Casimir bounds for a Heisenberg magnet on a cube

Site i has spin sᵢ and spin vector Sᵢ (ħ = 1). Enclose the lowest eigenvalue E₀ of
  (a) H = 3S₁·S₂ + 2S₁·S₄ + S₁·S₅ + 2S₂·S₃ + 3S₂·S₆ + 2S₃·S₄ + 2S₃·S₇ + 2S₄·S₈ + S₅·S₆ + S₅·S₈ + 3S₆·S₇ + 3S₇·S₈, with all spins 1
  (b) H = S₁·S₂ + 3S₁·S₄ + 3S₁·S₅ + 2S₂·S₃ + 3S₂·S₆ + S₃·S₄ + 3S₃·S₇ + 3S₄·S₈ + 3S₅·S₆ + S₅·S₈ + S₆·S₇ + 3S₇·S₈, with all spins 1/2

Bounds are rounded outwards (lower ones down, upper ones up). Percentages come from the rounded numbers as printed.

(a) Giving each term its own lowest eigenvalue, E₀ ≥ −50. Larger blocks can do better, and the addition of angular momenta solves some of them.

If the spins of two groups of sites add up to p ≥ q, the scalar product of their spin vectors is at least −q(p + 1). Allowing stars (a site with some of its neighbours), write H as the sum of the left sides in
  S₃·S₄ ≥ −1·2 = −2
  S₁·(S₂ + S₄ + S₅) ≥ −1·4 = −4
  2S₂·(S₁ + S₃ + S₆) ≥ −2·1·4 = −8
  S₄·(S₁ + S₃ + S₈) ≥ −4
  S₆·(S₂ + S₅ + S₇) ≥ −4
  2S₇·(S₃ + S₆ + S₈) ≥ −8
  S₈·(S₄ + S₅ + S₇) ≥ −4
The shared terms add up: 1 + 1 = 2 for S₃·S₄, S₁·S₄, S₄·S₈; 1 + 2 = 3 for S₁·S₂, S₆·S₇; 2 + 1 = 3 for S₂·S₆, S₇·S₈. So E₀ ≥ −34. Allowing bipartite blocks (two groups with every bond between them) gains nothing.

For an upper bound, take the state with
  S₂ + S₄ + S₅ + S₇ (spin 4) and S₁ + S₃ + S₆ + S₈ (spin 4) coupled to spin 0, with scalar product −20
In a group of sites at its largest spin p, Sᵢ acts as sᵢ/p times the group's spin, and an inner bond gives sᵢsⱼ. This gives ⟨H⟩ = 3·(−5/4) + 2·(−5/4) − 5/4 + 2·(−5/4) + 3·(−5/4) + 2·(−5/4) + 2·(−5/4) + 2·(−5/4) − 5/4 − 5/4 + 3·(−5/4) + 3·(−5/4) = −125/4 = −31.25.

Hence −34 ≤ E₀ ≤ −31.25, a gap of 8.8% of the trial energy's depth below the spectrum's mean (at 0). Numerically (uncertified) E₀ ≈ −32.5988, so the lower bound has 51% of the slack.

(b) Term by term, E₀ ≥ −81/4.

Allowing stars, write H as the sum of the left sides in
  S₃·S₇ ≥ −(1/2)·(3/2) = −3/4
  2S₁·(S₄ + S₅) ≥ −2·(1/2)·2 = −2
  S₂·(S₁ + S₃ + S₆) ≥ −(1/2)·(5/2) = −5/4
  S₃·(S₂ + S₄ + S₇) ≥ −5/4
  S₄·(S₁ + S₈) ≥ −(1/2)·2 = −1
  S₅·(S₁ + S₆) ≥ −1
  2S₆·(S₂ + S₅) ≥ −2
  S₇·(S₃ + S₆ + S₈) ≥ −5/4
  S₈·(S₄ + S₇) ≥ −1
  S₈·(S₄ + S₅ + S₇) ≥ −5/4
Here 1 + 1 + 1 = 3 for S₃·S₇, S₄·S₈, S₇·S₈; 2 + 1 = 3 for S₁·S₄, S₁·S₅; 1 + 1 = 2 for S₂·S₃; 1 + 2 = 3 for S₂·S₆, S₅·S₆. So E₀ ≥ −51/4 = −12.75. Allowing bipartite blocks gains nothing.

For an upper bound, take 2a + 3b − 3c + 2d, where a = (1,2)(3,7)(4,8)(5,6), b = (1,5)(2,6)(3,7)(4,8), c = (1,4)(2,3)(5,6)(7,8), d = (1,4)(2,6)(3,7)(5,8) are products of singlets (↑↓ − ↓↑)/√2. Between two of them, Sᵢ·Sⱼ is −3/4 or 3/4 times the overlap if their bonds link i to j in an odd or even number of steps, and otherwise 0. So
  ⟨a|H|a⟩ = (3/4)(−1 − 3 − 3 − 3) = −15/2
  ⟨a|b⟩ = 1/2, ⟨a|H|b⟩ = (3/8)(−1 − 3 − 3 − 3 − 3 − 3) = −6
  ⟨a|c⟩ = −1/4, ⟨a|H|c⟩ = (−3/16)(−1 − 3 − 2 − 1 − 3 − 3 − 3 − 3) = 57/16
  ⟨a|d⟩ = 1/4, ⟨a|H|d⟩ = (3/16)(−1 − 3 − 3 − 3 − 3 − 3 − 3 − 1) = −15/4
  ⟨b|H|b⟩ = (3/4)(−3 − 3 − 3 − 3) = −9
  ⟨b|c⟩ = −1/8, ⟨b|H|c⟩ = (−3/32)(−1 − 3 − 3 − 2 − 3 − 1 − 3 − 3 − 3 − 1 − 1 − 3) = 81/32
  ⟨b|d⟩ = 1/2, ⟨b|H|d⟩ = (3/8)(−3 − 3 − 3 − 3 − 3 − 1) = −6
  ⟨c|H|c⟩ = (3/4)(−3 − 2 − 3 − 3) = −33/4
  ⟨c|d⟩ = −1/4, ⟨c|H|d⟩ = (−3/16)(−3 − 2 − 3 − 3 − 3 − 1 − 1 − 3) = 57/16
  ⟨d|H|d⟩ = (3/4)(−3 − 3 − 3 − 1) = −15/2
and ⟨H⟩ = [4·(−15/2) + 12·(−6) − 12·(57/16) + 8·(−15/4) + 9·(−9) − 18·(81/32) + 12·(−6) + 9·(−33/4) − 12·(57/16) + 4·(−15/2)]/[4 + 12·(1/2) − 12·(−1/4) + 8·(1/4) + 9 − 18·(−1/8) + 12·(1/2) + 9 − 12·(−1/4) + 4] = −8325/772 ≤ −10.7836.

Hence −12.75 ≤ E₀ ≤ −10.7836, a gap of 18% of the trial energy's depth below the spectrum's mean (at 0). Numerically E₀ ≈ −11.4580, so the lower bound has 66% of the slack.